Raising a lower bound a few pairs of Majorana operators at a time: 4 electrons in 4 orbitals of the molecule BC=CN with its B–C2–C3–N dihedral at 135°

The molecule C₂H₆BN (SMILES BC=CN, with its heavy atoms numbered from the left), turned about its C2–C3 bond so that the dihedral B–C2–C3–N is 135° (from 178°). Bond lengths in Å: B–C2 1.51; C2–C3 1.35. We keep 4 electrons in 4 atom-centred combinations of RHF/6-31G* orbitals, and freeze the other 26. They are 1 = p(B), 2 = p(C2), 3 = p(C3), 4 = p(N).

Let a_p and b_p remove an up and a down electron from orbital p, and E_pq = a_p†a_q + b_p†b_q. Then H = Σ h_pq E_pq + ½ Σ (pq|rs) (E_pq E_rs − δ_qr E_ps) is defined by these rounded integrals, with h_pq = h_qp and (pq|rs) = (qp|rs) = (rs|pq). Any others are set to zero. That can drop small repulsion integrals. With that and the rounding, this H is only a model of the active space. Energies are in millihartree.
h11 = −650, h22 = −1123, h33 = −1280, h44 = −1520, h12 = −120, h13 = 5, h14 = −3, h23 = −116, h24 = 5, h34 = −128
(11|11) = 489, (11|22) = 294, (11|33) = 199, (11|44) = 139, (22|22) = 604, (22|33) = 335, (22|44) = 212, (33|33) = 631, (33|44) = 334, (44|44) = 683
(12|12) = 5, (23|23) = 5, (34|34) = 5
(11|12) = −6, (11|14) = 2, (11|34) = −3, (22|12) = −10, (22|23) = −7, (22|24) = 7, (22|34) = −6, (33|13) = −3, (33|23) = −11, (33|24) = 2, (33|34) = −8, (44|13) = −2, (44|14) = 3, (44|23) = −6, (44|24) = 8, (44|34) = −6

Number the spin orbitals so that c_p = a_p and c_(p+4) = b_p. Take the Majorana operators x_j = c_j† + c_j and w_j = c_j† − c_j, the second without its usual factor of i, to keep everything real. They all anticommute, and x_j† = x_j, w_j† = −w_j, x_j² = 1 and w_j² = −1. The occupation of spin orbital j is (1 − x_j w_j)/2. Then H is the average of this sum and its image under the exchange of up and down, j ↔ j + 4:
−2465.75 − 224 x1w1 + 128 x1w2 − 1.5 x1w3 + 0.5 x1w4 − 128 w1x2 + 1.5 w1x3 − 0.5 w1x4 − 15 x2w2 + 131 x2w3 − 14.5 x2w4 − 131 w2x3 + 14.5 w2x4 + 101.5 x3w3 + 144 x3w4 − 144 w3x4 + 496 x4w4 + 144.5 x1w1x2w2 + 99.5 x1w1x3w3 − 1.5 x1w1x3w4 + 1.5 x1w1w3x4 + 69.5 x1w1x4w4 + 122.25 x1w1x5w5 − 3 x1w2x5w5 + x1w4x5w5 + 3 w1x2x5w5 − w1x4x5w5 + 147 x1w1x6w6 + 99.5 x1w1x7w7 − 1.5 x1w1x7w8 + 1.5 x1w1w7x8 + 69.5 x1w1x8w8 + 1.25 x1w2x5w6 − 2.5 x1w2w5x6 − 5 x1w2x6w6 − x1w3x4w4 − 1.5 x1w3x7w7 − x1w3x8w8 + 1.5 x1w4x8w8 + 1.25 w1x2w5x6 + 5 w1x2x6w6 + w1x3x4w4 + 1.5 w1x3x7w7 + w1x3x8w8 − 1.5 w1x4x8w8 + 165 x2w2x3w3 − 3 x2w2x3w4 + 3 x2w2w3x4 + 106 x2w2x4w4 + 151 x2w2x6w6 − 3.5 x2w3x6w6 + 3.5 x2w4x6w6 + 3.5 w2x3x6w6 − 3.5 w2x4x6w6 + 167.5 x2w2x7w7 − 3 x2w2x7w8 + 3 x2w2w7x8 + 106 x2w2x8w8 + x2x3w3w4 − 3 x2w3x4w4 + 1.25 x2w3x6w7 − 2.5 x2w3w6x7 − 5.5 x2w3x7w7 − 3 x2w3x8w8 + x2w4x7w7 + 4 x2w4x8w8 − w2x3w3x4 + 3 w2x3x4w4 + 1.25 w2x3w6x7 + 5.5 w2x3x7w7 + 3 w2x3x8w8 − w2x4x7w7 − 4 w2x4x8w8 + 164.5 x3w3x4w4 + 157.75 x3w3x7w7 − 4 x3w4x7w7 + 4 w3x4x7w7 + 167 x3w3x8w8 + 1.25 x3w4x7w8 − 2.5 x3w4w7x8 − 3 x3w4x8w8 + 1.25 w3x4w7x8 + 3 w3x4x8w8 + 170.75 x4w4x8w8

E₀ is the lowest energy of this finite-basis H for N↑ = 2 up and N↓ = 2 down electrons. ⟨H⟩ is linear in the moments, the expectation values of products of Majorana operators. As H is real, we can take the state to be real. Then products that are minus their own adjoint have moment zero, and so do those that change N↑ by an odd number. We also average the state over the exchange, so that images have the same moment. Minimizing ⟨H⟩ over all values of the moments that meet a chosen set of necessary conditions is a semidefinite program, and gives a lower bound (the moment or sum-of-squares hierarchy, or bootstrap).

The conditions that we impose are:
- Box bounds: every moment is within ±1.
- The square O†O has ⟨O†O⟩ ≥ 0 for every real combination O of the operators in a chosen basis, so that their moment matrix ⟨A†B⟩ is positive semidefinite. The basis can hold 1 and any product of two Majorana operators. The matrix has two blocks: mixed, for those that change N↑ by one, and same-spin, for the others. A moment enters the program when it first appears in H or in a condition, so a larger basis can bring new unknowns. So we test a candidate on the known part of its matrix, leaving out the operators whose products with it are new moments.
- Sum rules: ⟨(2N↑ − 4)P⟩ = ⟨(2N↓ − 4)P⟩ = 0 for every operator P that the basis can hold, where 2N↑ = 4 − x1w1 − x2w2 − x3w3 − x4w4 and 2N↓ = 4 − x5w5 − x6w6 − x7w7 − x8w8.

This H is small enough to diagonalize, so we do that first. To make a trial state, we take the main kets of the exact lowest state, and optimize and round their amplitudes. This trial state, which we don't normalize, gives an upper bound. Its kets give the occupations of the spin orbitals, whose creators stand in that order.
ψ = 50|01010101⟩ + 45|00110101⟩ + 45|01010011⟩ + 26|01011001⟩ + 26|10010101⟩ + 24|01010110⟩ + 24|01100101⟩ + 20|00111001⟩ + 20|10010011⟩ + 18|00110110⟩ + 18|01100011⟩ + 18|00110011⟩ + 15|01011010⟩ + 15|10100101⟩ + 13|10010110⟩ + 13|01101001⟩ + 9|00111010⟩ + 9|10100011⟩ + 7|10011001⟩ + 6|01100110⟩ + 4|01101010⟩ + 4|10011010⟩ + 4|10100110⟩ + 4|10101001⟩
Its energy is U ≈ −3663.606. By the gap we mean U minus the lower bound, and by a gain or loss a rise or fall of the lower bound. We also use E₀ to judge our progress and decide when to stop.

We start with these operators in the basis:
Block same-spin: all but x1x2, x1x3, x1x4, w1w2, w1w3, w1w4, x2x3, x2x4, w2w3, w2w4, x3x4, w3w4, x5x6, x5x7, x5x8, w5w6, w5w7, w5w8, x6x7, x6x8, w6w7, w6w8, x7x8 and w7w8
The bound is then −3880.4.

At each step we look for single operators or small groups that would rule out the current minimizer, and shortlist them, mainly by cheap estimates that use ψ. We try each candidate by solving again, and keep the one that raises the bound most per operator. Those that we show or work through are picked afterwards: the winner, and a sample that favours large gains and violations. Choices are made before rounding, and ties or very near ties are broken arbitrarily. Gains, losses and computed bounds follow from the rounded gaps, so a very small gain or loss shows as zero. Moments, matrix entries, weights and other diagnostics are each rounded from unrounded values, so they can disagree in the last digits, or show as zero when small. Numbers are computed in floating point unless they are called proved. Proved bounds are rounded outwards, and the windows between them come from the printed numbers. By the minimizer we mean the optimal moments, taken near their analytic centre if they aren't unique.

The dual solution is a certificate: it writes ⟨H⟩ as the bound plus nonnegative terms, such as weighted squares. A term's slack is its value in ψ, so the slacks add up to the gap and show where the bound, or ψ, falls short. In a tight certificate, an operator's square can therefore have a large weight only if the operator nearly annihilates ψ. A certificate's split into squares isn't unique, so squares that we quote in different places can come from different splits.

Step 1. The gap is 216.8. We try 29 candidates.
Terms with most slack, taking at most one from each block: the square of x3w3 + x7w7 − 0.71 x2w2 − 0.71 x6w6 + … with weight 22 has 77.
The off-diagonal moments that lower the minimizer's energy most, relative to ψ, are ⟨x3w4⟩ = −0.66 (−0.54 in ψ; coefficient 144 in ⟨H⟩, counting every term with this moment), ⟨w3x4⟩ = 0.66 (0.54 in ψ; coefficient −144 in ⟨H⟩), ⟨x1w2⟩ = −0.67 (−0.56 in ψ; coefficient 128 in ⟨H⟩) and ⟨w1x2⟩ = 0.67 (0.56 in ψ; coefficient −128 in ⟨H⟩).
As a check, we then solve for each operator not yet in block same-spin, with these gains: x1x2 → 45.3; x1x3 → 15.5; x1x4 → 12.1; w1w2 → 45.3; w1w3 → 15.5; w1w4 → 12.1; x2x3 → 47.3; x2x4 → 16.5; w2w3 → 47.3; w2w4 → 16.5; x3x4 → 57.3; w3w4 → 57.3; x5x6 → 45.3; x5x7 → 15.5; x5x8 → 12.1; w5w6 → 45.3; w5w7 → 15.5; w5w8 → 12.1; x6x7 → 47.3; x6x8 → 16.5; w6w7 → 47.3; w6w8 → 16.5; x7x8 → 57.3; w7w8 → 57.3.
The best of these is also the best of our candidates. We keep x3x4. The new certificate has x3x4 in the square of x3x4 + 0.82 x3w3 + 0.64 x2w2 + 0.6 x1w1 + …, with weight 169.

If a square averages to −v at the minimizer, forcing it up to zero should raise the bound by about kv²/2, where k is its stiffness. A new operator often gains more than that, since it allows other squares too. One extra solve gives the stiffness of every square: 1/k = gᵀ(∇²Φ)⁻¹g, where g is the gradient of that average with respect to the independent moments, and Φ = −μ Σ log det is the interior-point solver's barrier, summed over the blocks and scalar inequalities, at the central path's point with μ = gap/200.

Step 2. The gap is 159.5. We try 27 candidates, and show 10.
Terms with most slack: the square of x6w6 + 0.96 x2w2 + 0.44 x5w5 − 0.49 + … with weight 55 has 76.
(a) The minimizer has ⟨x2w2x6w6⟩ = −0.99 (−0.15 in ψ) and ⟨w2x3⟩ = 0.73. For O = x2w2 + 0.8 x6w6 + 0.6 x2x3,
⟨O†O⟩ = 2 + 1.6⟨x2w2x6w6⟩ − 1.2⟨w2x3⟩ = 2.00 − 1.58 − 0.88 = −0.46, against 0.92 in ψ.
Adding x2x3 would give the enlarged matrix the lowest eigenvalue −0.62, whose eigenvector's square has stiffness 130, which suggests a gain of 25. It gains 56.3.
(b) The minimizer has ⟨x2w3⟩ = −0.73. For O = x6w6 + 0.8 x2w2 − 0.6 w6w7,
⟨O†O⟩ = 2 + 1.6⟨x2w2x6w6⟩ + 1.2⟨x2w3⟩ = 2.00 − 1.58 − 0.88 = −0.46, against 0.92 in ψ.
Adding w6w7 would bring in the new moment ⟨w2w3x7x8⟩, and give eigenvalue −0.59 and stiffness 110, so we expect 19. It gains 55.8.
Gains from other candidates: w1w2 → 37.6; w2w3 → 55.9; w5w7 → 15.2; x6x7 → 56.1; x6x8 → 10.8; w7w8 → 14.2; x2x6, x2w7 and w2w6 → 22.0; x2w6, w2x6 and w3w6 → 22.0.
We keep x2x3. To see why x2x3 and x3w3 go together, note that x2x3|00110101⟩ = x3w3|01010101⟩. These kets have amplitudes 45 and 50 in ψ, so they cancel in x2x3 − 0.9 x3w3. Its square averages to 0.56 in ψ, against 1.0 for x2x3 alone. The new certificate has x2x3 in the square of x2x3 + 0.5 w1x3 − 0.44 x3w3 + 0.42 x2w2 + …, with weight 124, and its cross terms with x2x3 supply 109 of the coefficient 131 of ⟨x2w3⟩ in ⟨H⟩.

Step 3. The gap is 103.2. We try 25 candidates, and show 11.
Terms with most slack: the square of x1w1 + 0.99 x5w5 − 0.3 x2w2 − 0.88 + … with weight 33 has 54.
(a) The minimizer has ⟨w1x2x5w5⟩ = 0.778 (0.46 in ψ; coefficient 3 in ⟨H⟩) and ⟨w1x2⟩ = 0.692 (0.56 in ψ; coefficient −128 in ⟨H⟩). For O = x2w5 + 0.7 w1x5 + 0.7 x2x6,
⟨O†O⟩ = 1.98 − 1.4⟨w1x2x5w5⟩ − 1.4⟨w1x2⟩ = 1.980 − 1.089 − 0.969 = −0.078, against 0.54 in ψ.
Adding w1x5, x2w5 and x2x6 would give eigenvalue −0.041 and stiffness 1000, so we expect 0.8. They gain 0.8.
(b) The minimizer has ⟨w3x4w7x8⟩ = −0.25 (0.25 in ψ; coefficient 1.25 in ⟨H⟩), ⟨w3x4x8w8⟩ = −0.70 (−0.45 in ψ; coefficient 3 in ⟨H⟩), ⟨w3x4⟩ = 0.60 and ⟨x4w4⟩ = −0.66. For O = w7w8 + x8w8 + 0.8 w3x4 + 0.7 w7x8,
⟨O†O⟩ = 3.13 − 2⟨w3x4⟩ + 1.4⟨x4w4⟩ + 1.6⟨w3x4x8w8⟩ + 1.12⟨w3x4w7x8⟩ = 3.13 − 1.20 − 0.92 − 1.12 − 0.28 = −0.39, against 0.56 in ψ.
Adding w7w8 would bring in the new moments ⟨x2x3w7w8⟩ and ⟨w3w4x7x8⟩, and give eigenvalue −0.45 and stiffness 11, so we expect 1.1. It gains 13.5.
Gains from other candidates: x1x2 → 43.4; x1x3 → 14.9; w1w2 → 43.1; w2w3 → 14.9; x5x6 → 41.9; w5w6 → 42.2; w5w8 → 8.1; x6x8 → 9.4; w6w8 → 3.3.
We keep x1x2. Note that x1x2|01010101⟩ = w1x2|01010101⟩. So this ket of ψ is annihilated by x1x2 − w1x2. Its square averages to 0.55 in ψ, against 1.0 for x1x2 alone. The new certificate has x1x2 in the square of x1x2 − 0.59 x2w2 + 0.55 x1w1 − 0.48 w1x2 + …, with weight 81, and its cross terms with x1x2 supply 95 of the coefficient 128 of ⟨x1w2⟩ in ⟨H⟩.

Step 4. The gap is 59.8. We try 23 candidates, and show 7.
Terms with most slack: the square of x1w1 + 0.96 x5w5 + 0.84 x2w2 − 1.15 + … with weight 102 has 28.
(a) The minimizer has ⟨w3x4w7x8⟩ = −0.36 (0.25 in ψ; coefficient 1.25 in ⟨H⟩), ⟨w3x4x8w8⟩ = −0.70 (−0.45 in ψ; coefficient 3 in ⟨H⟩), ⟨w3x4⟩ = 0.56 and ⟨x4w4⟩ = −0.68. For O = w3w4 + x4w4 + 0.9 w7x8 + 0.8 w3x4,
⟨O†O⟩ = 3.45 − 2⟨w3x4⟩ + 1.6⟨x4w4⟩ + 1.8⟨w3x4x8w8⟩ + 1.44⟨w3x4w7x8⟩ = 3.45 − 1.12 − 1.09 − 1.26 − 0.52 = −0.54, against 0.72 in ψ.
Adding w3w4 would give eigenvalue −0.54 and stiffness 11, so we expect 1.6. It gains 16.7.
(b) The minimizer has ⟨x1w2w6x7⟩ = −0.789 (−0.45 in ψ; coefficient 0 in ⟨H⟩) and ⟨w2x3⟩ = 0.679. For O = w2x7 − 0.8 x1w6 + 0.7 x3x7,
⟨O†O⟩ = 2.13 + 1.6⟨x1w2w6x7⟩ − 1.4⟨w2x3⟩ = 2.130 − 1.262 − 0.951 = −0.083, against 0.44 in ψ.
Adding x1w6, w2x7 and x3x7 would give eigenvalue −0.040 and stiffness 60, so we expect less than 0.1. They gain 0.1.
Gains from other candidates: x1x3 → 12.4; w1w2 → 14.0; w2w3 → 15.9; x5x7 → 9.0; w2w6, w2x7 and x3x5 → 0.1.
We keep w3w4. The new certificate has w3w4 in the square of x2w2 + 0.97 x3w3 − 0.73 w3w4 − 1.01 + …, with weight 79, and its cross terms with w3w4 supply 111 of the coefficient 144 of ⟨x3w4⟩ in ⟨H⟩.

Step 5. The gap is 43.1. We try 20 candidates, and show 10.
(a) The minimizer has ⟨x1w2x5w6⟩ = −0.27 (0.27 in ψ; coefficient 1.25 in ⟨H⟩), ⟨x1w2x5w5⟩ = −0.70 (−0.46 in ψ; coefficient −3 in ⟨H⟩), ⟨x1w1⟩ = 0.63 and ⟨x1w2⟩ = −0.59. For O = x1w1 − 0.9 w1w2 + 0.8 x5w6 + 0.7 x1w2,
⟨O†O⟩ = 2.94 + 1.8⟨x1w2⟩ + 1.6⟨x1w2x5w5⟩ − 1.26⟨x1w1⟩ + 1.12⟨x1w2x5w6⟩ = 2.94 − 1.06 − 1.12 − 0.79 − 0.30 = −0.33, against 0.58 in ψ.
Adding w1w2 would bring in the new moment ⟨w1w2w3w4⟩, and give eigenvalue −0.45 and stiffness 18, so we expect 1.8. It gains 12.8.
(b) The minimizer has ⟨x1w2w6x7⟩ = −0.769 (−0.45 in ψ; coefficient 0 in ⟨H⟩) and ⟨w2x3⟩ = 0.660. For O = w2w6 − 0.8 x3x5 + 0.7 w2x7,
⟨O†O⟩ = 2.13 + 1.6⟨x1w2w6x7⟩ − 1.4⟨w2x3⟩ = 2.130 − 1.230 − 0.924 = −0.024, against 0.44 in ψ.
Adding w2w6, w2x7 and x3x5 would give eigenvalue −0.013 and stiffness 53, so we expect less than 0.1. They gain 0.0.
Gains from other candidates: x1x3 → 12.2; w1w4 → 1.4; w2w3 → 11.8; x5x7 → 9.1; w5w6 → 11.2; w5w8 → 1.0; w6w7 → 8.6; x1x7, w2w6 and x3w6 → 0.0.
We keep w1w2. Note that w1w2|10010101⟩ = x1w1|01010101⟩. These kets have amplitudes 26 and 50 in ψ, so they cancel in w1w2 − 0.52 x1w1. Its square averages to 0.69 in ψ, against 1.0 for w1w2 alone. The new certificate has w1w2 in the square of x1w1 − 0.81 w1w2 + 0.67 x5w5 − 0.86 + …, with weight 58, and its cross terms with w1w2 supply 93 of the coefficient 128 of ⟨x1w2⟩ in ⟨H⟩.

Step 6. The gap is 30.3. We try 19 candidates, and show 8.
Terms with most slack: the square of x1w1 + 0.92 x2w2 + 0.77 x2x3 − 0.91 + … with weight 115 has 13.
add | lowest eigenvector of the enlarged matrix | eigenvalue −v | eigenvector's square in ψ | k | kv²/2 | gain
x1x3 | 0.6 x1x3 + 0.3 w2x3 − 0.3 w1x3 + 0.2 x1w4 + … | −0.20 | 0.34 | 11 | 0.2 | 3.3
x1x3, x2x4 | 0.4 x1x3 − 0.4 x2x4 + 0.3 w2x3 − 0.2 w1x4 + … | −0.30 | 0.35 | 7.5 | 0.3 | 5.3
w1w4 | 0.6 w1w4 + 0.3 w1x4 − 0.3 x1w4 + 0.2 x2w4 + … | −0.24 | 0.32 | 5.6 | 0.2 | 1.6
x2x4 | 0.6 x2x4 + 0.3 x2w4 + 0.3 x2w3 + 0.3 w1x4 + … | −0.19 | 0.33 | 12 | 0.2 | 3.8
w2w3 | 0.6 w2w3 − 0.3 x2w2 + 0.3 x3w3 + 0.3 x1w3 + … | −0.079 | 0.17 | 100 | 0.3 | 3.3
x5x7, x6x8, w6w8 | 0.4 x6x8 − 0.4 x5x7 − 0.3 w6x7 − 0.3 w6w8 + … | −0.34 | 0.35 | 6.0 | 0.3 | 2.2
w5w8 | 0.6 w5w8 + 0.3 w5x8 − 0.3 x5w8 + 0.2 x6w8 + … | −0.23 | 0.31 | 5.7 | 0.2 | 0.9
w6w7 | 0.6 w6w7 + 0.3 x5w7 + 0.3 w6x8 + 0.3 x7w7 + … | −0.065 | 0.15 | 87 | 0.2 | 1.1
We keep x2x4. The new certificate has x2x4 in the square of x2w2 + 0.8 x2x3 + 0.6 x1w1 − 0.37 x2x4 + …, with weight 82.

Step 7. The gap is 26.50. We try 12 candidates, and show 6.
add | eigenvector | −v | in ψ | k | kv²/2 | gain
x1x3 | 0.5 x1x3 + 0.3 w2x3 − 0.3 w1x3 − 0.2 w5x6 + … | −0.083 | 0.073 | 82 | 0.28 | 1.53
x1x4 | 0.5 x1x4 + 0.3 x1w4 − 0.3 w1x4 − 0.3 x6w7 + … | −0.10 | 0.051 | 26 | 0.13 | 0.79
w2w3 | 0.5 w2w3 + 0.3 x3w3 − 0.3 x2w2 + 0.3 w2x4 + … | −0.057 | 0.054 | 140 | 0.23 | 2.16
x5x8 | 0.5 x5x8 + 0.3 x5w8 − 0.3 x2w3 + 0.3 x3w4 + … | −0.094 | 0.046 | 23 | 0.10 | 0.13
w5w7 | 0.5 w5w7 − 0.4 x5w7 + 0.3 x2w3 + 0.2 w5x8 + … | −0.036 | 0.052 | 53 | 0.03 | 0.10
w6w7 | 0.6 w6w7 + 0.3 w6x8 + 0.3 x5w7 − 0.2 x2w3 + … | −0.048 | 0.051 | 120 | 0.14 | 0.53
We keep w2w3. Note that w2w3|00110101⟩ = x2w2|01010101⟩. These kets have amplitudes 45 and 50 in ψ, so they cancel in w2w3 − 0.9 x2w2. Its square averages to 0.56 in ψ, against 1.0 for w2w3 alone. The new certificate has w2w3 in the square of x2w2 + 0.93 x1w1 − 0.6 w2w3 − 0.67 + …, with weight 57, and its cross terms with w2w3 supply 69 of the coefficient 131 of ⟨x2w3⟩ in ⟨H⟩.

Step 8. The gap is 24.34. We try 11 candidates, and show 6.
Gains from some candidates: x1x3 → 0.88; x1x4 → 0.99; w1w3 → 0.75; w1w4 → 0.92; x5x7 → 0.14; w5w7 → 0.06.
A larger group can help where its members can't. So when progress is slow, we may also add many of a block's operators at once, and repeatedly drop those that the certificate needs least. Of the groups along the way that are small enough for one step (never over 14) and keep over 15% of the gain that the pruning starts with, we take the one that gains most per operator. Blocks that lack fewer than four operators are left out. A dash means that the operators added gain too little to be worth pruning, or that pruning left no such group. In block mixed the pruning starts from only 40 of the missing operators.
block | missing operators | gain from all | group left by pruning | its gain | per operator
same-spin | 17 | 1.98 | – | – | –
mixed | 64 | 22.24 | x1x5, x1w5, w1x5, w1w5, w1x6, w1w6 | 7.58 | 1.26
We keep x1x5, x1w5, w1x5, w1w5, w1x6 and w1w6.

Step 9. The gap is 16.76. We try 30 candidates, and show 8.
Terms with most slack: the square of x2w2 + 0.73 x1w1 + 0.68 x6w6 − 0.61 + … with weight 144 has 7.8.
Off the diagonal, the energy is lowered most by ⟨x1w2⟩ = −0.586 (−0.562 in ψ; coefficient 128 in ⟨H⟩), ⟨w1x2⟩ = 0.586 (0.562 in ψ; coefficient −128 in ⟨H⟩) and ⟨x2w3w6x7⟩ = −0.25 (−0.49 in ψ; coefficient −2.5 in ⟨H⟩).
add | eigenvector | −v | in ψ | k | kv²/2 | gain
x1x3 | 0.6 x1x3 − 0.4 w1x3 + 0.3 w2x3 − 0.3 w5x7 + … | −0.092 | 0.088 | 50 | 0.21 | 1.05
x1x4 | 0.6 x1x4 − 0.3 w1x4 + 0.3 x1w4 − 0.2 x5w6 + … | −0.10 | 0.12 | 13 | 0.07 | 0.91
w1w3 | 0.5 w1w3 − 0.5 x1w3 + 0.3 x2w3 − 0.3 x5w7 + … | −0.056 | 0.070 | 72 | 0.11 | 0.86
w1w4 | 0.6 w1w4 − 0.4 x1w4 + 0.3 w1x4 + 0.2 x5w6 + … | −0.094 | 0.11 | 16 | 0.07 | 0.80
w2w4 | 0.6 w2w4 + 0.3 w2x4 + 0.3 x1w4 − 0.3 x5w6 + … | −0.070 | 0.082 | 39 | 0.10 | 0.68
x5x7 | 0.6 x5x7 − 0.4 w5x7 + 0.3 w6x7 − 0.3 w1x3 + … | −0.083 | 0.077 | 59 | 0.20 | 0.57
w1w8 | 0.6 w1x5 − 0.6 w1w5 + 0.3 x1w5 − 0.06 w1w8 + … | −0.0034 | 0.0047 | 66000 | 0.38 | 0.47
x4x8 | 0.7 w1w5 − 0.6 w1x5 − 0.3 w1w6 + 0.2 x4x8 + … | −0.020 | 0.044 | 51 | 0.01 | 0.00
We keep x1x3.

Step 10. The gap is 15.71. We try 29 candidates, and show 8.
add | eigenvector | −v | in ψ | k | kv²/2 | gain
x1x4 | 0.6 x1x4 − 0.4 w1x4 + 0.3 x1w4 + 0.2 x5w8 + … | −0.063 | 0.066 | 25 | 0.05 | 0.75
w1w4 | 0.6 w1w4 − 0.4 x1w4 + 0.3 w1x4 − 0.2 x4w4 + … | −0.056 | 0.064 | 37 | 0.06 | 0.79
w2w4 | 0.5 w2w4 + 0.4 w2x4 + 0.3 x1w4 + 0.2 w6x8 + … | −0.031 | 0.032 | 40 | 0.02 | 0.38
x5x8 | 0.6 x5x8 − 0.4 w5x8 + 0.3 x5w8 + 0.2 x1w4 + … | −0.057 | 0.058 | 26 | 0.04 | 0.14
x1w7, w1x8, x4x8 | 0.7 w1w5 − 0.6 w1x5 + 0.3 w1x6 − 0.3 w1w6 + … | −0.015 | 0.035 | 80 | 0.01 | 0.42
x1w8, w1w8 | 0.6 w1x5 − 0.6 w1w5 − 0.3 x1x5 + 0.3 x1w5 + … | −0.0056 | 0.0067 | 6400 | 0.10 | 0.46
w1x8 | 0.6 w1w5 − 0.6 w1x5 + 0.3 x1x5 − 0.06 w1x8 + … | −0.0028 | 0.0042 | 83000 | 0.33 | 0.41
w1w8 | 0.6 w1x5 − 0.6 w1w5 + 0.3 x1w5 − 0.06 w1w8 + … | −0.0031 | 0.0044 | 74000 | 0.36 | 0.45
We keep w1w4.

Step 11. The gap is 14.92. We try 46 candidates, and show 4.
Gains from some candidates: w1w3 → 0.23; w5w7 → 0.05; w1x8 → 0.29; w1w8 → 0.31.
We again add many operators at once and prune them. In block mixed the pruning starts from only 40 of the missing operators.
block | missing operators | gain from all | group left by pruning | its gain | per operator
same-spin | 15 | 0.44 | – | – | –
mixed | 58 | 12.90 | w1x7, w1w8 | 0.35 | 0.18
We keep w1w8.

Step 12. The gap is 14.61. We try 44 candidates, and show 8.
add | eigenvector | −v | in ψ | k | kv²/2 | gain
w1w3 | 0.5 w1w3 − 0.5 x1w3 + 0.4 x2w3 + 0.3 x6w7 + … | −0.029 | 0.029 | 74 | 0.03 | 0.24
w2w4 | 0.4 w2w4 + 0.3 x5w8 + 0.3 w5x8 + 0.3 w2x4 + … | −0.017 | 0.026 | 160 | 0.02 | 0.25
w5w7 | 0.5 w5w7 + 0.4 x6w7 − 0.4 x5w7 + 0.3 x2w3 + … | −0.026 | 0.029 | 91 | 0.03 | 0.05
x1x6, x1x8, w1x8 | 0.6 w1w5 − 0.6 w1x5 − 0.4 x1w5 + 0.4 x1x5 + … | −0.0023 | 0.0047 | 11000 | 0.03 | 0.09
x1w6, x1w7, x1x8 | 0.5 w1x5 − 0.5 w1w5 − 0.4 x1x5 + 0.4 x1w5 + … | −0.0027 | 0.0035 | 15000 | 0.05 | 0.14
x1w6, x1w8, w1x7 | 0.6 w1w5 − 0.6 w1x5 + 0.4 x1x5 − 0.3 x1w5 + … | −0.0021 | 0.0043 | 15000 | 0.03 | 0.11
x1w7, x1x8 | 0.6 w1x5 − 0.6 w1w5 + 0.3 x1w5 − 0.3 x1x5 + … | −0.0020 | 0.0045 | 18000 | 0.04 | 0.10
x1w8 | 0.6 w1x5 − 0.6 w1w5 − 0.3 x1x5 + 0.05 x1w8 + … | −0.0012 | 0.0045 | 27000 | 0.02 | 0.05
We keep w2w4.

With 17 operators added, the bound is −3677.97 and the gap is 14.36. We stop here, after trying two more steps and undoing them, because they gain little per operator. The first one's best candidate, w1w3, would gain only 0.17. Adding many operators at once and pruning them gives no better small group.

Gains from completing one block: same-spin → 0.19; mixed → 12.46.
Putting every allowed operator into the basis would leave a gap of 1.597.

To see which of the first 11 choices still matter, we take each out of the final basis in turn:
operators | gain when added | loss if removed now
x3x4 | 57.3 | 2.22
x2x3 | 56.3 | 1.94
x1x2 | 43.4 | 1.25
w3w4 | 16.7 | 2.92
w1w2 | 12.8 | 0.96
x2x4 | 3.8 | 0.68
w2w3 | 2.16 | 1.27
x1x5, x1w5, w1x5, w1w5, w1x6, w1w6 | 7.58 | 8.13
x1x3 | 1.05 | 0.55
w1w4 | 0.79 | 0.57
w1w8 | 0.31 | 0.33

The sum-of-squares certificate for the conditions that we chose, rounded to rational numbers and verified in exact arithmetic, proves E₀ ≥ −3677.97. These are some of its main squares:
weight | operator | slack
170 | x2w2 + 0.64 x6w6 + 0.54 x5w5 − 0.63 + … | 6.5
116 | x3w3 − 0.46 x2x3 + 0.43 x7w7 − 0.41 w3w4 + … | 3.5
72 | w1x5 − 0.98 w1w5 + 0.43 x1w5 − 0.43 x1x5 + … | 0.6
34 | x1w1 + 0.43 x1x2 − 0.42 w1w2 + 0.28 x5w6 + … | 1.3
32 | x3w4 + 0.92 x3x4 + 0.79 w3w4 + 0.78 w3x4 + … | 0.6
12 | w3x4 + 0.79 w3w4 − 0.47 w2w4 − 0.47 + … | 0.8
Note that x3w3|00110101⟩ = x2x3|01010101⟩. These kets have amplitudes 45 and 50 in ψ, so they cancel in x3w3 − 0.9 x2x3. Its square averages to 0.56 in ψ, against 1.0 for x3w3 alone.

With the trial state, we have proved −3677.97 ≤ E₀ ≤ −3663.60, a window of 14.37. Our earlier diagonalization gave E₀ ≈ −3664.72, so the lower bound is off by 13.25 and the upper by 1.12.